A rotating quantum dot: 7 electrons (5 up, 2 down) with angular momentum 16 at coupling 1

In the 2D continuum and in oscillator units, 7 electrons (5 up, 2 down) have H = Σ (pᵢ² + rᵢ²)/2 + Σ 1/rᵢⱼ, with 21 pairs. Bound the lowest energy E with total angular momentum 16.

Final and intermediate bounds are rounded outwards (lower ones down, upper ones up), with their coefficients rounded in the safe direction. Gaps come from the printed bounds.

1. No repulsion. Angular momentum 16 takes at least 16 quanta, so E ≥ 16 + 7 = 23.

2. A tangent. 1/r is convex in r², so 1/r ≥ 3/(2d) − r²/(2d³) for any d > 0, which leaves a solvable oscillator. The sum of rᵢⱼ² is the particle number times the sum of squared distances from the centre of mass, so only the relative modes soften, to a frequency Ω. Here Ω² = 1 − 7/d³ and the constant is 31.5/d. The 16 quanta cost 1 each in the centre of mass and Ω < 1 otherwise, so with zero-point motion the oscillators give at least 1 + 22Ω. At and near the optimized d:
d = 2.6: Ω = √(1 − 7/2.6³) ≥ 0.7757 and E ≥ 1 + 22·0.7757 + 31.5/2.6 ≥ 30.180
d = 2.94: Ω = √(1 − 7/2.94³) ≥ 0.8512 and E ≥ 1 + 22·0.8512 + 31.5/2.94 ≥ 30.440
d = 3.7: Ω = √(1 − 7/3.7³) ≥ 0.9283 and E ≥ 1 + 22·0.9283 + 31.5/3.7 ≥ 29.936

3. A determinant. Fill the unit oscillator's orbitals, labelled by right and left circular quanta: (1,0) (2,0) (3,0) (4,0) (5,0) for spin up; (0,0) (1,0) for spin down. The pair distribution follows from the form factors ⟨a|e^(ik·r)|b⟩, quoted without e^(−x/2), where x = k²/2. Each mode contributes the Laguerre polynomial Lₙ(y) on the diagonal, and the squared modulus (m!/n!)y^(n−m)[Lₘ^(n−m)(y)]² between m < n quanta, with y = x/2. The squared form factors between different orbitals are x − x²/2 + x³/16 for (1,0)(2,0); 3x²/8 − x³/8 + x⁴/96 for (1,0)(3,0); x³/12 − x⁴/48 + x⁵/768 for (1,0)(4,0); 5x⁴/384 − x⁵/384 + x⁶/7680 for (1,0)(5,0); 3x/2 − 3x²/2 + x³/2 − x⁴/16 + x⁵/384 for (2,0)(3,0); 3x²/4 − x³/2 + 11x⁴/96 − x⁵/96 + x⁶/3072 for (2,0)(4,0); 5x³/24 − 5x⁴/48 + 7x⁵/384 − x⁶/768 + x⁷/30720 for (2,0)(5,0); 2x − 3x² + 13x³/8 − 19x⁴/48 + 3x⁵/64 − x⁶/384 + x⁷/18432 for (3,0)(4,0); 5x²/4 − 5x³/4 + 15x⁴/32 − x⁵/12 + 23x⁶/3072 − x⁷/3072 + x⁸/184320 for (3,0)(5,0); 5x/2 − 5x² + 15x³/4 − 65x⁴/48 + 101x⁵/384 − 11x⁶/384 + x⁷/576 − x⁸/18432 + x⁹/1474560 for (4,0)(5,0); x/2 for (0,0)(1,0).
The diagonal form factors sum to 7 − 8x + 5x²/2 − 5x³/16 + x⁴/64 − x⁵/3840, whose square is 49 − 112x + 99x² − 355x³/8 + 367x⁴/32 − 3487x⁵/1920 + 691x⁶/3840 − 17x⁷/1536 + 5x⁸/12288 − x⁹/122880 + x¹⁰/14745600.
Exchange removes the sum of all squared moduli, 5 − x + 7x²/2 − 61x³/24 + 209x⁴/192 − 511x⁵/1920 + 151x⁶/3840 − 9x⁷/2560 + 23x⁸/122880 − x⁹/184320 + x¹⁰/14745600 (spin up) and 2 + x²/4 (spin down).
Halving the rest, Σ⟨e^(ik·rᵢⱼ)⟩ = (21 − 111x/2 + 381x²/8 − 251x³/12 + 1993x⁴/384 − 0.775x⁵ + 9x⁶/128 − 29x⁷/7680 + 9x⁸/81920 − x⁹/737280)e^(−x). By Fourier transformation, xʲe^(−x) adds to ⟨rˢ⟩ the Gaussian's value times (−s/2)(1 − s/2)…(j − 1 − s/2).
In Σ⟨1/rᵢⱼ⟩ the powers of x count as 1, 1/2, 3/4, 15/8, … times √(π/2), which gives (21 − 111/4 + 1143/32 − 1255/32 + 69755/2048 − 5859/256 + 93555/8192 − 261261/65536 + 3648645/4194304 − 765765/8388608)·√(π/2) ≤ 11.450.
Its centre of mass isn't in the ground state, so the determinant is kept whole, with the oscillator energy 23, half of it kinetic.

4. The upper bound. Stretching that state by t gives ⟨H⟩ ≤ 23/(2t²) + 23t²/2 + 11.45/t. At t = 1.12, E ≤ 33.817.

Result: 30.440 ≤ E ≤ 33.817. The gap is 31.2% of the trial energy's rise above step 1, 10.817.

The single tangent and the same determinant at other couplings, with gaps relative to the upper bound's rise above 23:
Coupling 0.2: 24.5375 ≤ 1 + 22·√(1 − 1.4/2.76³) + 6.3/2.76 ≤ E ≤ (23/2)(1.025² + 1/1.025²) + 2.29/1.025 ≤ 25.2622, a gap of 32.0%
Coupling 0.6: 27.536 ≤ 1 + 22·√(1 − 4.2/2.85³) + 18.9/2.85 ≤ E ≤ (23/2)(1.07² + 1/1.07²) + 6.87/1.07 ≤ 29.632, a gap of 31.6%
Coupling 1.5: 33.952 ≤ 1 + 22·√(1 − 10.5/3.04³) + 47.25/3.04 ≤ E ≤ (23/2)(1.17² + 1/1.17²) + 17.175/1.17 ≤ 38.823, a gap of 30.8%
Coupling 2.5: 40.634 ≤ 1 + 22·√(1 − 17.5/3.24³) + 78.75/3.24 ≤ E ≤ (23/2)(1.27² + 1/1.27²) + 28.625/1.27 ≤ 48.218, a gap of 30.1%
Coupling 5: 55.79 ≤ 1 + 22·√(1 − 35/3.7³) + 157.5/3.7 ≤ E ≤ (23/2)(1.47² + 1/1.47²) + 57.25/1.47 ≤ 69.12, a gap of 28.9%

Second case. 7 electrons (4 up, 3 down) have H = Σ (pᵢ² + rᵢ²)/2 + Σ 1/rᵢⱼ, with 21 pairs.

1. No repulsion. As in the last case.

2. A tangent. As in the last case.

3. A determinant. Fill the unit oscillator's orbitals, labelled by right and left circular quanta: (0,0) (1,0) (2,0) (3,0) for spin up; (2,0) (3,0) (5,0) for spin down. The squared form factors between different orbitals are x/2 for (0,0)(1,0); x²/8 for (0,0)(2,0); x³/48 for (0,0)(3,0); x − x²/2 + x³/16 for (1,0)(2,0); 3x²/8 − x³/8 + x⁴/96 for (1,0)(3,0); 3x/2 − 3x²/2 + x³/2 − x⁴/16 + x⁵/384 for (2,0)(3,0); 5x³/24 − 5x⁴/48 + 7x⁵/384 − x⁶/768 + x⁷/30720 for (2,0)(5,0); 5x²/4 − 5x³/4 + 15x⁴/32 − x⁵/12 + 23x⁶/3072 − x⁷/3072 + x⁸/184320 for (3,0)(5,0).
The diagonal form factors sum to 7 − 8x + 9x²/4 − x³/4 + 5x⁴/384 − x⁵/3840, whose square is 49 − 112x + 191x²/2 − 79x³/2 + 1775x⁴/192 − 2567x⁵/1920 + 481x⁶/3840 − 59x⁷/7680 + 221x⁸/737280 − x⁹/147456 + x¹⁰/14745600.
Exchange removes the sum of all squared moduli, 4 + 3x²/2 − x³/2 + 11x⁴/96 − x⁵/96 + x⁶/2304 (spin up) and 3 − 7x + 25x²/2 − 55x³/6 + 221x⁴/64 − 349x⁵/480 + 415x⁶/4608 − 307x⁷/46080 + 71x⁸/245760 − x⁹/147456 + x¹⁰/14745600 (spin down).
Halving the rest, Σ⟨e^(ik·rᵢⱼ)⟩ = (21 − 105x/2 + 163x²/4 − 179x³/12 + 545x⁴/192 − 1151x⁵/3840 + 89x⁶/5120 − 47x⁷/92160 + x⁸/184320)e^(−x).
In Σ⟨1/rᵢⱼ⟩ the powers of x count as 1, 1/2, 3/4, 15/8, … times √(π/2), which gives (21 − 105/4 + 489/16 − 895/32 + 19075/1024 − 72513/8192 + 185031/65536 − 141141/262144 + 45045/1048576)·√(π/2) ≤ 11.842.
Its centre of mass isn't in the ground state, so the determinant is kept whole, with the oscillator energy 23, half of it kinetic.

4. The upper bound. Stretching that state by t gives ⟨H⟩ ≤ 23/(2t²) + 23t²/2 + 11.842/t. At t = 1.12, E ≤ 34.167.

Result: 30.440 ≤ E ≤ 34.167. The gap is 33.4% of the trial energy's rise above step 1, 11.167.

The single tangent and the same determinant at other couplings, with gaps relative to the upper bound's rise above 23:
Coupling 0.2: 24.5375 ≤ 1 + 22·√(1 − 1.4/2.76³) + 6.3/2.76 ≤ E ≤ (23/2)(1.025² + 1/1.025²) + 2.3684/1.025 ≤ 25.3387, a gap of 34.3%
Coupling 0.6: 27.536 ≤ 1 + 22·√(1 − 4.2/2.85³) + 18.9/2.85 ≤ E ≤ (23/2)(1.07² + 1/1.07²) + 7.1052/1.07 ≤ 29.852, a gap of 33.8%
Coupling 1.5: 33.952 ≤ 1 + 22·√(1 − 10.5/3.04³) + 47.25/3.04 ≤ E ≤ (23/2)(1.18² + 1/1.18²) + 17.763/1.18 ≤ 39.326, a gap of 32.9%
Coupling 2.5: 40.634 ≤ 1 + 22·√(1 − 17.5/3.24³) + 78.75/3.24 ≤ E ≤ (23/2)(1.27² + 1/1.27²) + 29.605/1.27 ≤ 48.990, a gap of 32.2%
Coupling 5: 55.79 ≤ 1 + 22·√(1 − 35/3.7³) + 157.5/3.7 ≤ E ≤ (23/2)(1.48² + 1/1.48²) + 59.21/1.48 ≤ 70.45, a gap of 30.9%

Those upper bounds use this case's own determinant. H doesn't involve spin, so every level of the more polarized first case also occurs here, and its upper bounds carry over. At coupling 1 that improves 34.167 to E ≤ 33.817.